Stability against breakup of charges (+3, −1, −1, −1) of masses (10, 1.5, 1, 1) in a plane

Four point charges move in a continuous plane, with H = Σ pᵢ²/2mᵢ + Σᵢ<ⱼ qᵢqⱼ/rᵢⱼ and ħ = 1. Particles 1 to 4 have charges +3, −1, −1, −1 and masses 10, 1.5, 1, 1. E is the bottom of the spectrum, at zero total momentum, with identical particles symmetric in space. Labels such as 12 name groups of particles. Is there a bound state, and by how much?

All bounds are rounded outwards (lower ones down, upper ones up). Percentages come from the printed numbers and, except the first trial function's, are rounded down.

By the HVZ theorem the continuum starts at the lowest breakup into two fragments. A trial energy proves binding only against lower bounds on those. A fragment with no attraction counts as 0, and a pair with attraction −g/r and ν = 1/mᵢ + 1/mⱼ has −2g²/ν. Triples are bounded below by a verified local energy (Barta) or by their pairs. Upper bounds come from Gaussians or from their own breakups. Rounded outwards:
12: g = 3, ν = 23/30, energy [−23.479, −23.478]
13, 14: g = 3, ν = 1.1, energy [−16.364, −16.363]
123, 124: [−33.036, −32.942], at least 40% below its pair 12
134: [−26.873, −26.815], at least 63% below its pair 13

The breakups, up to symmetry, are:
fragments | their charges | energy
123 + 4 | +1, −1 | [−33.036, −32.942]
134 + 2 | +1, −1 | [−26.873, −26.815]
12 + 34 | +2, −2 | [−23.479, −23.478]
13 + 24 | +2, −2 | [−16.364, −16.363]
234 + 1 | −3, +3 | 0
The lowest is 123 + 4. If the lowest breakup has oppositely charged fragments, their 1/r tail binds them. Here every breakup is of that type. So the system is bound whatever a trial function gives.

A first trial function is exp(−Σ aᵢⱼrᵢⱼ²), with a₁₂ = 22, a₁₃ = a₁₄ = 4.7 and the rest zero. Its kinetic energy is Σaν ≈ (22 × 23/30 + 2 × 4.7 × 1.1) ≈ 27.2. Each ⟨1/r⟩ is √(2π/Ω), where Ω is the pair's resistance in a network of conductances aᵢⱼ: Ω₁₂ = 0.04545, Ω₁₃ = Ω₁₄ = 0.2128, Ω₂₃ = Ω₂₄ = 0.2582, Ω₃₄ = 0.4255. The potential energy is −3 × 11.76 − 6 × 5.434 + 2 × 4.933 + 3.843 ≈ −54.2. The total, about −27.0, is 18% short of −33.036.

Sums of such Gaussians, symmetrized and with every aᵢⱼ locally optimized as a random search adds terms, under a growing cap on their widths, give in ball arithmetic the upper bounds U. Margins are relative, and rounded down.
Gaussians | U | margin below −33.036 | below −32.942 (no proof) | seconds
1 | −28.8 | −12.9% | −12.6% | 0.02
3 | −35.3 | 6.85% | 7.15% | 0.07
8 | −37.2 | 12.6% | 12.9% | 0.3
20 | −37.727 | 14.1% | 14.5% | 1
60 | −37.815 | 14.4% | 14.7% | 2.6
200 | −37.821 | 14.4% | 14.8% | 11

U first passes −33.036 with three Gaussians. The system is bound, by at least 4.78. A separate splitting of H into triples gives E ≥ −38.52, so the binding energy is at most 5.58.

In the last trial state (⟨1/r⟩ is rounded so as to raise the energy, and ⟨r⟩ is uncertified):
pairs | qᵢqⱼ | ⟨1/r⟩ | ⟨r⟩ | ⟨r⟩ of the pair alone
12 | −3 | 14.070 | 0.149 | 0.128
13, 14 | −3 | 8.0885 | 0.272 | 0.183
23, 24 | +1 | 5.4636 | 0.325 | –
34 | +1 | 4.1736 | 0.414 | –